Free energy of the spin-½ XY antiferromagnet in a field on the stacked square–octagon lattice at T = 5

The infinite stacked square–octagon lattice has sites A, B, C and D in each cell (x,y,z). The bonds are A–A(0,0,1), A–B, A–C, A–D(0,−1,0), B–B(0,0,1), B–C(−1,0,0), B–D, C–C(0,0,1), C–D, D–D(0,0,1) and their translates, where a bare letter means cell 0. Each site has Pauli matrices X, Y, Z, and H is the sum of XᵢXⱼ + YᵢYⱼ over bonds and −3 Zᵢ over sites. Bound f = −T ln tr e^(−H/T) per site.

Bounds are rounded outwards (lower ones down, upper ones up). Gaps and their scale Δ come from the printed numbers, and Δ is rounded up.

Cover the lattice with copies of a tile of N sites. The product of their Gibbs states gives Nf ≤ −T ln tr e^(−H_tile/T) + ⟨cut bonds⟩ (Gibbs–Bogoliubov).

The tile 1 = A, 2 = B, 3 = C, 4 = D has these levels, with Sᶻ = ΣZᵢ/2.
Sᶻ = 0: on ↑↑↓↓, ↑↓↑↓, ↑↓↓↑, ↓↑↑↓, ↓↑↓↑, ↓↓↑↑, [0, 0, 2, 2, 0, 0; 0, 0, 2, 2, 0, 0; 2, 2, 0, 0, 2, 2; 2, 2, 0, 0, 2, 2; 0, 0, 2, 2, 0, 0; 0, 0, 2, 2, 0, 0] gives −4√2, 0 (×4), 4√2
Sᶻ = ±1: on ↑↑↑↓, ↑↑↓↑, ↑↓↑↑, ↓↑↑↑, [0, 2, 2, 0; 2, 0, 0, 2; 2, 0, 0, 2; 0, 2, 2, 0] gives −4, 0 (×2), 4
Sᶻ = ±2: 0
These are without the field, which adds −6 Sᶻ.
The trace is e^(12/5) + e^(2) + 2e^(6/5) + e^(1.13) + e^(2/5) + … ≈ 35.466, and the cut bonds average zero, so f ≤ −4.4607.

These are the bounds from the most compact tiles found, with times that leave out that search.
N | bonds kept | f ≤ | time
4 | 4 of 10 | −4.4607 | <0.01 s
8 | 12 of 20 | −4.5363 | 0.02 s
12 | 20 of 30 | −4.5614 | 1 s

Now order the sites by z, then y, then x, then letter. Give each a shield, a few earlier sites, and let h be its bonds to earlier sites plus its field. By strong subadditivity, f is at least the mean over sites of ⟨h⟩ − T[S(site and shield) − S(shield)]. Each term alone is at least −T ln λmax(R), where R is e^(−h/T) traced over the site.
A has the earlier neighbours D(0,−1,0), A(0,0,−1), and R has eigenvalues 2.371, 2.511, 2.579, 2.719. Its shield then grows by C(−1,0,0), C(0,0,−1), B(0,0,−1).
B has the earlier neighbours A, C(−1,0,0), B(0,0,−1), and R has eigenvalues 2.440 (×2), 2.474 (×2), 2.585, 2.687, 2.976, 3.011. Its shield then grows by D(0,0,−1), A(0,1,−1).
C has the earlier neighbours A, C(0,0,−1), and R has eigenvalues 2.371, 2.511, 2.579, 2.719. Its shield then grows by B, B(1,0,−1), D(0,0,−1).
D has the earlier neighbours C, B, D(0,0,−1), and R has eigenvalues 2.440 (×2), 2.474 (×2), 2.585, 2.687, 2.976, 3.011. Its shield then grows by A(0,1,−1), C(0,1,−1).
So −(5/4) ln(2.719 × 3.011 × 2.719 × 3.011) gives f ≥ −5.26. The Markov entropy decomposition instead minimizes that mean over density matrices that agree wherever their images under H's symmetries overlap, with shields grown to k sites. Its gap to the best tiling's f ≤ −4.5614 is given relative to Δ = 1.26, the most that the best lower bound lets f lie below −T ln 2.
k | unknown averages | f ≥ | gap/Δ | time
2 | 56 | −4.9357 | 30% | 0.5 s
3 | 104 | −4.8525 | 23% | 0.4 s
4 | 379 | −4.7423 | 14% | 2 s
5 | 1630 | −4.7159 | 12% | 12 s

These are some uncertified averages in the density matrices that attain those bounds, with a dash where none of them holds the sites.
average | k = 2 | k = 3 | k = 5
⟨XX⟩ on A, A(0,0,1) | −0.251 | −0.238 | −0.176
⟨XX⟩ on A, B | −0.252 | −0.218 | −0.179
⟨XX⟩ on A, D(0,−1,0) | −0.251 | −0.225 | −0.179
⟨Z⟩ on A | 0.426 | 0.439 | 0.460
⟨XX⟩ on A, C(−1,0,0) | 0.450 | 0.206 | 0.127
⟨XX⟩ on D(0,−1,0), A(0,0,−1) | 0.455 | 0.390 | 0.097
⟨XX⟩ on D(0,−1,0), C(−1,0,0) | – | −0.426 | −0.313
⟨XX⟩ on A(0,0,−1), C(−1,0,0) | – | −0.404 | −0.121
⟨XX⟩ on A, B(0,0,−1) | 0.452 | 0.357 | 0.104

With translations as the only lattice symmetry, k = 3 gives −4.8659. For comparison, the high-temperature series −T ln 2 − 7T⁻¹ + (59/2)T⁻³ is no bound. It is set beside the bounds on f here.
T | k = 3 ≥ | tiles ≤ | series
20 | −14.256 | −14.168 | −14.209
10 | −7.696 | −7.527 | −7.602
5 | −4.853 | −4.561 | −4.630
5/2 | −3.902 | −3.481 | −2.645
5/4 | −3.722 | −3.183 | 8.638